A stack of four layers of electrons and holes

Fermions with the Coulomb interaction fill parallel planes, each with density 1/(πr_s²) and a neutralizing background in that plane, with no tunnelling. In Hartree units, we bound the ground-state energy per particle, ε, for d = 4, 10 and 20.

Layer | Height z | Charge | r_s | Flavours | Principal masses
1 | 0 | −1 | 8 | 2 | 1, 5
2 | d | −1 | 6 | 2 | 2, 4
3 | 2d | 1 | 15 | 2 | 1, 4
4 | 4d | −1 | 8 | 6 | 2, 18

Bounds on ε are rounded outwards (lower ones down, upper ones up). Gaps and the trial's gain come from the printed numbers.

A layer with ν flavours has kinetic energy at least t = 1/(ν m r_s²), and its Fermi sea has the exchange energy −8/(3π√ν r_s), with m the masses' geometric mean and exchange reduced by the ellipse. From above, each layer is independently a sea, a polarized sea or a crystal (a polarized determinant of Gaussians on a triangular lattice). Let x be its share of the particles.

Layer | Share x | t | Exchange | Best state | Kinetic | Potential
1 | 225/914 | 0.00349 | −0.0721 | crystal | 0.0162 | −0.1218
2 | 400/914 | 0.00491 | −0.0993 | crystal | 0.0209 | −0.1657
3 | 64/914 | 0.00111 | −0.0388 | crystal | 0.00657 | −0.0675
4 | 225/914 | 0.000434 | −0.0403 | crystal | 0.0120 | −0.1285
So Σxt = 0.0032 and ε ≤ −0.122.

From below (Onsager, Lieb–Narnhofer), smear each charge of layer i, and its background, over a ball of radius Rᵢ, and let zᵢⱼ be the layers' distances. By Newton's theorem that can only lower repulsion, and leaves attraction alone if Rᵢ + Rⱼ ≤ zᵢⱼ. The smeared energy is positive, once the self-energies 3x/(5R) are added. A sheet's potential is −2πn|z|, so unsmearing the backgrounds costs xᵢ⟨|zᵢⱼ + h − h′| − zᵢⱼ⟩/r_s,j² for each ordered pair of layers, h and h′ being heights in their balls. Within a layer that's 18xR/(35r_s²). For hollow shells 3/5 and 18/35 become 1/2 and 2/3.

d = 4 | 1 | 2 | 3 | 4
R | 6.2 | 2.78 | 1.22 | 6.78
R/r_s | 0.78 | 0.46 | 0.081 | 0.85
self-energy | 0.0238 | 0.0945 | 0.0344 | 0.0218
own background | 0.0123 | 0.0174 | 0.0002 | 0.0134
Opposite charges about touch for 2–3 (2.78 + 1.22 ≤ 4) and 3–4 (1.22 + 6.78 ≤ 8). The overlap 1–2 (6.2 + 2.78 > 4) costs 0.0032. So ε ≥ 0.0032 − 0.1745 − 0.0433 − 0.0032, which certifies −0.218.

d = 10 | 1 | 2 | 3 | 4
R | 8.3 | 5.6 | 4.4 | 8.6
R/r_s | 1.0 | 0.93 | 0.29 | 1.1
self-energy | 0.0178 | 0.0469 | 0.0095 | 0.0172
own background | 0.0164 | 0.0350 | 0.0007 | 0.0170
Opposite charges about touch for 2–3 (5.6 + 4.4 ≤ 10). The overlap 1–2 (8.3 + 5.6 > 10) costs 0.0002. So ε ≥ 0.0032 − 0.0914 − 0.0691 − 0.0002, which certifies −0.158.

d = 20 | 1 | 2 | 3 | 4
R | 8.6 | 6.4 | 13.6 | 8.6
R/r_s | 1.1 | 1.1 | 0.91 | 1.1
self-energy | 0.0172 | 0.0410 | 0.0031 | 0.0172
own background | 0.0170 | 0.0400 | 0.0022 | 0.0170
Opposite charges about touch for 2–3 (6.4 + 13.6 ≤ 20). No two layers' balls overlap. So ε ≥ 0.0032 − 0.0785 − 0.0762, which certifies −0.152.

ε ≥ | d = 4 | d = 10 | d = 20
equal shells | −0.274 (R = 2) | −0.165 (R = 5) | −0.161 (R = 6.1)
unequal shells | −0.205 | −0.161 | −0.158
unequal balls | −0.218 | −0.158 | −0.152
best gap/0.125, the trial's gain over Σxt | 66% | 29% | 24%